Relaxation of a shock in a biased exclusion process with up to 2 particles a site

A particle hops from a site with a to a neighbour with b at rate u(a)v(b) times 16/17 to the right and 1/17 to the left, where u(1…2) = 1, 2 and v(0…1) = 3, 4. Detailed balance makes minus the generator similar to a symmetric H = Σhᵢ on the infinite chain. Bound Δ, the infimum of its positive spectrum over finite changes to the empty chain, the full chain and the kink that is empty on the left and full on the right.

All bounds are rounded outwards (lower ones down, upper ones up). The percentage width comes from the printed bounds, as does the percentage after “more than”, which is rounded up.

By occupations, minus the generator has these nonzero blocks on one bond:
01 10: [[3,−3], [−48,48]]/17, eigenvalues 0, 3
02 11 20: [[6,−6,0], [−64,68,−4], [0,−96,96]]/17, characteristic polynomial x(289x² − 2890x + 6744), eigenvalues 0, (85 − √481)/17, (85 + √481)/17
12 21: [[8,−8], [−128,128]]/17, eigenvalues 0, 8
The largest eigenvalue of any block is at most 8. The slowest blocks on two bonds are
001 010 100: [[3,−3,0], [−48,51,−3], [0,−48,48]]/17, eigenvalues 0, 39/17, 63/17
002 011 020 101 110 200: [[6,−6,0,0,0,0], [−64,71,−4,−3,0,0], [0,−96,102,0,−6,0], [0,−48,0,51,−3,0], [0,0,−64,−48,116,−4], [0,0,0,0,−96,96]]/17, eigenvalues 0, 2.52, 4.17, 4.86, 6.25, …
012 021 102 111 120 201 210: [[11,−8,−3,0,0,0,0], [−128,134,0,−6,0,0,0], [−48,0,54,−6,0,0,0], [0,−64,−64,136,−4,−4,0], [0,0,0,−96,104,0,−8], [0,0,0,−96,0,99,−3], [0,0,0,0,−128,−48,176]]/17, eigenvalues 0, 3.04, 4.67, 5.84, 7.56, …
022 112 121 202 211 220: [[6,−6,0,0,0,0], [−64,76,−8,−4,0,0], [0,−128,136,0,−8,0], [0,−96,0,102,−6,0], [0,0,−128,−64,196,−4], [0,0,0,0,−96,96]]/17, eigenvalues 0, 3.38, 5.41, 6.32, 8.12, …
122 212 221: [[8,−8,0], [−128,136,−8], [0,−128,128]]/17, eigenvalues 0, 104/17, 168/17

Upper bounds. A lone particle or hole has the band w(1 − (8/17)cos k), with w = 3 or 8, so Δ ≤ 27/17. A kink's sector has exactly one zero mode, so by min–max the second level of any truncation is at least Δ. The configurations …00122…, …001022…, …002122…, …0010022…, …0011122…, …0022122… give [[11,−3,−8,0,0,0], [−48,57,0,−3,−6,0], [−128,0,142,0,−6,−8], [0,−48,0,57,0,0], [0,−64,−64,0,147,0], [0,0,−128,0,0,142]]/17, whose lowest level is about 0.00898 and whose second is at most 2.65. A droplet, a few particles in the empty chain or holes in the full one, has no zero mode, so its first level counts. It is taken up to translation, at k = 0. Keeping more and more configurations:
sector of | configurations kept | Δ ≤ | seconds, including any abandoned larger truncations
…0022… | 5, 19, 147 | 3.13, 2.07, 1.71 | 0.6
…00122… | 6, 22, 164 | 2.65, 1.98, 1.70 | 0.5
…00200… | 3, 5, 9, 15, 31 | 3.76, 3.47, 3.30, 3.23, 3.19 | 0.03
…002100… | 8, 19, 53, 134, 526 | 4.81, 4.73, 4.72, 4.72, 4.72 | 0.7
…22022… | 3, 5, 9, 15, 31 | 5.06, 5.03, 5.03, 5.03, 5.03 | 0.03
…220122… | 8, 19, 53, 134, 526 | 5.44, 5.43, 5.43, 5.43, 5.43 | 0.8

Lower bounds. Let εₘ be the least nonzero level of m consecutive terms with open ends. Terms more than 1 apart commute, so their products are ≥ 0, and ‖h‖ ≤ 8. Squaring the block and adding its translates, as Knabe did, then gives Δ ≥ (mεₘ − 8)/(m − 1). Gosset and Mozgunov's weights j(m + 1 − j) on the terms give (28/27)(ε₆ − 6/7) at m = 6. More flexibly, a semidefinite program makes Σᵢⱼhᵢhⱼ/(m − |i − j|) − γΣhᵢ/m + Y⊗1 − 1⊗Y ≥ 0 on the block, where Y acts on the excited states of m − 1 terms, within each class of strings that they connect. Over all translates Y cancels and only distant products are missing, so H² ≥ γH and Δ ≥ γ.
m | largest matrix | εₘ ≥ | particles in it | Knabe | Gosset–Mozgunov | unknowns in Y | γ | seconds
2 | 7 | 39/17 | 1 | none | none | 5 | 1.58823 | 0.03
3 | 19 | 2.001 | 1 | none | none | – | not run | <0.01
4 | 51 | 1.857 | 1 | none | 0.305 | – | not run | 0.01
5 | 141 | 1.777 | 1 | 0.221 | 0.693 | – | not run | 0.04
6 | 393 | 1.728 | 1 | 0.4736 | 0.903 | – | not run | 0.3

At m = 2, setting Y = 0 costs under 0.1% of γ.

So 1.58823 ≤ Δ ≤ 27/17, a width of under 0.001% of the upper bound. No kink or droplet has a positive level more than 0.00034% below the lower of the lone particle's and hole's bands.